Bounds on the magnetization of the extended Hubbard model of polydendralene

An infinite chain of C2H2 units is modelled by one π orbital on each of the sites A, B (carbon). Each cell's bonds, with the far end's cell offset in brackets, are of two types:
  α: A–B, with t = 2.6
  β: A–A(1), with t = 2.2
Coordination numbers are 3 for A, and 1 for B.

  H = Σ_bonds [−t T_ij + V q_i q_j] + Σ_sites (U/2) q_i²,

with T_ij = Σ_σ (c†_iσ c_jσ + h.c.) and q_i = n_i − 1. Here V = 5 and U = 11. Energies are in eV. There is n = 1 electron per site. Let m be twice the total Sᶻ per site, and e(m) the lowest energy per site at that m. How large can m be in a ground state, with and without a field term −b m?

Bounds are rounded outwards (lower ones down, upper ones up), the lines' intercepts down and trial values Φ up; a tiny safety margin can shift even round values. Percentages come from the printed numbers, and the percentage of saturation is rounded up.

Lower bounds come from Anderson's argument. In a symmetry-averaged state equivalent terms have equal means, so one cell of H − 2bSᶻ has the same mean as any cluster operator h with the same total coefficient for each type of term. That mean is at least the lowest level of h over all particle numbers. The coefficients are optimized on the sites A0 A1 B1 A2, and then on A0 B0 A1 B1 A2 B2 A3, there with T_ij and S_i·S_j allowed on further pairs (S_i the spin at i), in 6 s a point. Sites are named by position, so B1 is site B of cell 1. Upper bounds are from matrix-product states of bond dimension up to 56. The gap between the two is given relative to the energy 1.833 that the lowest trial state gains over uncorrelated sites, filled at random so as to minimize just the on-site terms. These have energy 0.

At m = 1/4, with sites numbered from 1 as listed, the coefficients on four sites, at b = 0.7, round to
  h = −2.6 T_23 − 2.2(T_12 + T_24)/2 + 0.87(q_1² + q_4²)/2 + 4.63 q_2² + 5.5 q_3² + 5 q_2 q_3 + 5(q_1 q_2 + q_2 q_4)/2 + 0.15(Sᶻ_1 + Sᶻ_4)/2 − 1.55 Sᶻ_2 − 1.4 Sᶻ_3.
With 0, 1, 2, … electrons the lowest levels are about 21.00, 4.21, −3.70, −4.024, −4.026, −4.024, −3.70, 4.21, 21.00. The proved minimum gives e ≥ [−4.0262 + 0.7 × 0.5]/2 ≥ −1.839. A separate certificate, not shown, has less rounded coefficients, and its own minimum over all particle numbers gives −1.838.

At m = 3/4, the coefficients on four sites, at b = 3.58, round to
  h = −2.6 T_23 − 2.2(T_12 + T_24)/2 + 0.66(q_1² + q_4²)/2 + 4.84 q_2² + 5.5 q_3² + 5 q_2 q_3 + 5(q_1 q_2 + q_2 q_4)/2 − 2.73(Sᶻ_1 + Sᶻ_4)/2 − 4.43 Sᶻ_2 − 7.16 Sᶻ_3.
The levels are about 21.00, 2.32, −5.44, −6.64, −7.160, −6.64, −5.44, 2.32, 21.00. The proved minimum gives e ≥ [−7.1601 + 3.58 × 1.5]/2 ≥ −0.896. A separate certificate with less rounded coefficients gives −0.895.

The table's other lower bounds, including all those on 7 sites, come from separate certificates that are not shown. Unless stated otherwise, what follows uses the better lower bound in each row. Full polarization is m = 1. Each certificate holds at every m, as a line of slope b below e(m).
m | lower bound, 4 sites | lower bound, 7 sites | upper bound | gap | the better bound's line
0 | −1.915 | −1.854 | −1.833 | 1.1% | −1.854
1/4 | −1.838 | −1.672 | −1.590 | 4.5% | −1.879 + 0.828m
1/3 | −1.769 | −1.603 | −1.497 | 5.8% | −1.887 + 0.851m
1/2 | −1.561 | −1.419 | −1.270 | 8.1% | −2.331 + 1.824m
2/3 | −1.193 | −1.020 | −0.932 | 4.8% | −2.812 + 2.688m
3/4 | −0.895 | −0.786 | −0.719 | 3.7% | −3.141 + 3.14m
The fully polarized state is a single product state, with e(1) = 0 exactly.

Without a field, no line may lie above a trial energy at the ground state's m. Here the state with m = 0 reaches −1.833, so m ≤ (−1.833 + 1.879)/0.828 ≤ 0.06. That is 6% of saturation at most. By convexity and spin reversal e(0) is the minimum, so full polarization costs at least 0.000 + 1.833 = 1.833 and at most 0.000 + 1.854 = 1.854 eV per site. To beat the state with m = 3/4, saturation needs b ≥ (0.000 + 0.719)/0.25 ≥ 2.876.

In a field, m minimizes e − bm. A line a + sm and a trial value Φ of e − bm then require a + (s − b)m ≤ Φ.
  At b = 0.6 the state with m = 0 reaches −1.833, so m ≤ (−1.833 + 1.879)/(0.828 − 0.6) ≤ 0.21.
  At b = 1.3 the state with m = 1/3 reaches −1.930, so m ≥ (−1.930 + 1.879)/(0.828 − 1.3) ≥ 0.10 and m ≤ (−1.930 + 2.812)/(2.688 − 1.3) ≤ 0.64.
  At b = 1.9 the state with m = 1/2 reaches −2.220, so m ≥ (−2.220 + 1.879)/(0.828 − 1.9) ≥ 0.31 and m ≤ (−2.220 + 3.141)/(3.14 − 1.9) ≤ 0.75.
  At b = 2.5 the state with m = 2/3 reaches −2.598, so m ≥ (−2.598 + 1.887)/(0.851 − 2.5) ≥ 0.43 and m ≤ (−2.598 + 3.141)/(3.14 − 2.5) ≤ 0.85.

Convexity also brackets the field that holds a given m between chords:
  m = 1/4: b ≥ (−1.672 + 1.833)/0.25 ≥ 0.64 and b ≤ (−1.270 + 1.672)/0.25 ≤ 1.61
  m = 1/3: b ≥ (−1.603 + 1.833)/(1/3) ≥ 0.69 and b ≤ (−1.270 + 1.603)/(1/6) ≤ 2.00
  m = 1/2: b ≥ (−1.419 + 1.833)/0.5 ≥ 0.82 and b ≤ (−0.719 + 1.419)/0.25 ≤ 2.80
  m = 2/3: b ≥ (−1.020 + 1.270)/(1/6) ≥ 1.50 and b ≤ (0.000 + 1.020)/(1/3) ≤ 3.06
  m = 3/4: b ≥ (−0.786 + 1.270)/0.25 ≥ 1.93 and b ≤ (0.000 + 0.786)/0.25 ≤ 3.15